A waveguide of width 5 with two bulges

x | 0 | 6 | 8 | 14 | 20 | 23 | 29 | 32 | 34 | 38
ceiling | 5 | 6 | 8 | 10 | 7 | 5 | 3 | 6 | 7 | 5
floor | 0 | 0 | 0 | 0 | 0 | 0 | 0 | 0 | 0 | 0

Two hard walls run straight between these heights, and level beyond them. Bound the eigenvalues λₙ of −∇² below the continuum.

Bounds are rounded outwards (lower ones down, upper ones up), and all levels with the potential V are rounded down. Gaps and percentages come from the printed numbers.

The continuum's edge is π²/25 = 0.3947842. A cross-section of width w costs at least V = π²/w², so the lowest level of −f″ + Vf is a lower bound. Trial states f(x) times the local transverse ground state instead see W = V + (π²(a² + ab + b²)/3 + (a − b)²/4)/w², where a and b are the floor's and ceiling's slopes. So every level of −f″ + Wf is an upper bound (Born–Huang).

x | w | a, b | Ww²
0 to 6 | 5 to 6 | 0, 1/6 | 109π²/108 + 1/144 = 9.968
6 to 8 | 6 to 8 | 0, 1 | 4π²/3 + 1/4 = 13.41
8 to 14 | 8 to 10 | 0, 1/3 | 28π²/27 + 1/36 = 10.26
14 to 20 | 10 to 7 | 0, −1/2 | 13π²/12 + 1/16 = 10.75
20 to 23 | 7 to 5 | 0, −2/3 | 31π²/27 + 1/9 = 11.44
23 to 29 | 5 to 3 | 0, −1/3 | 28π²/27 + 1/36 = 10.26
29 to 32 | 3 to 6 | 0, 1 | 4π²/3 + 1/4 = 13.41
32 to 34 | 6 to 7 | 0, 1/2 | 13π²/12 + 1/16 = 10.75
34 to 38 | 7 to 5 | 0, −1/2 | 13π²/12 + 1/16 = 10.75

At the energy edge − κ², the solution that decays on the left starts with f′/f = κ. By Sturm, a level lies lower exactly if f has a node or ends with f′/f < −κ. In unit steps, integrate with each step's least V at κ = 0.5, and with its largest W at κ = 0.47. The integration carries unrounded values.

to x | w there | least V | f′/f | largest W | f′/f
1 | 31/6 | 0.370 | 0.484 | 0.399 | 0.473
2 | 16/3 | 0.347 | 0.463 | 0.373 | 0.457
3 | 11/2 | 0.326 | 0.442 | 0.350 | 0.436
4 | 17/3 | 0.307 | 0.420 | 0.330 | 0.413
5 | 35/6 | 0.290 | 0.399 | 0.310 | 0.390
6 | 6 | 0.274 | 0.378 | 0.293 | 0.367
7 | 7 | 0.201 | 0.316 | 0.372 | 0.411
8 | 8 | 0.154 | 0.248 | 0.274 | 0.363
9 | 25/3 | 0.142 | 0.196 | 0.160 | 0.256
10 | 26/3 | 0.131 | 0.153 | 0.148 | 0.183
11 | 9 | 0.122 | 0.112 | 0.137 | 0.122
12 | 28/3 | 0.113 | 0.072 | 0.127 | 0.066
13 | 29/3 | 0.106 | 0.030 | 0.118 | 0.008
14 | 10 | 0.099 | −0.016 | 0.110 | −0.057
15 | 19/2 | 0.099 | −0.064 | 0.119 | −0.119
16 | 9 | 0.109 | −0.106 | 0.133 | −0.183
17 | 17/2 | 0.122 | −0.145 | 0.149 | −0.255
18 | 8 | 0.137 | −0.179 | 0.168 | −0.351
19 | 15/2 | 0.154 | −0.207 | 0.191 | −0.512
20 | 7 | 0.175 | −0.222 | 0.219 | −0.943
21 | 19/3 | 0.201 | −0.213 | 0.285 | −9.2
22 | 17/3 | 0.246 | −0.145 | 0.356 | node
23 | 5 | 0.307 | 0.010 | 0.458 | –
24 | 14/3 | 0.395 | 0.239 | 0.471 | –
25 | 13/3 | 0.453 | 0.427 | 0.547 | –
26 | 4 | 0.526 | 0.555 | 0.641 | –
27 | 11/3 | 0.617 | 0.651 | 0.763 | –
28 | 10/3 | 0.734 | 0.741 | 0.924 | –
29 | 3 | 0.888 | 0.839 | 1.140 | –
30 | 4 | 0.617 | 0.723 | 1.490 | –
31 | 5 | 0.395 | 0.572 | 0.838 | –
32 | 6 | 0.274 | 0.449 | 0.536 | –
33 | 13/2 | 0.234 | 0.373 | 0.299 | –
34 | 7 | 0.201 | 0.314 | 0.255 | –
35 | 13/2 | 0.201 | 0.282 | 0.255 | –
36 | 6 | 0.234 | 0.289 | 0.299 | –
37 | 11/2 | 0.274 | 0.324 | 0.356 | –
38 | 5 | 0.326 | 0.379 | 0.430 | –

The first ends above −0.5 with no node, so no level is below 0.1447. The second has a node, so λ₁ ≤ 0.1739. These and finer steps give these levels, where with V only the first is a bound:

step | levels with V | with W
1 | 0.1466, 0.2395, 0.3096, 0.3359 | 0.1707, 0.2857, 0.3822, 0.3829
1/4 | 0.1512, 0.2481, 0.3254, 0.3464 | 0.1647, 0.2745, 0.3643, 0.3724
1/32 | 0.1526, 0.2507, 0.3304, 0.3496 | 0.1631, 0.2714, 0.3592, 0.3693

Cutting off a lead 1.5 widths down with a Robin wall of coefficient κ leaves a tail that costs at least its threshold minus κ². So λₙ is at least the smaller of that and the cut region's n-th level, which finite elements bound by Lehmann–Goerisch. The same functions, with tails that decay at the rate κ, give upper bounds. Binding is the edge minus the upper bound.

n | κ | lower | upper | binding/edge | gap/binding
1 | 0.4842 | 0.160281 | 0.160282 | 59.4% | 0.00043%
2 | 0.3584 | 0.266243 | 0.266245 | 32.6% | 0.0016%
3 | 0.2093 | 0.350930 | 0.350932 | 11.1% | 0.0046%
4 | 0.192 | 0.357900 | 0.357902 | 9.34% | 0.0054%

Neumann cuts at x = 0 and 38 leave level 5 at or above 0.4249, so exactly four levels lie below the edge. Of the binding energies of the first four, in steps of 1/32, V gives 103%, 112%, 147% and 123%, and W gives 99%, 96%, 81% and 69%.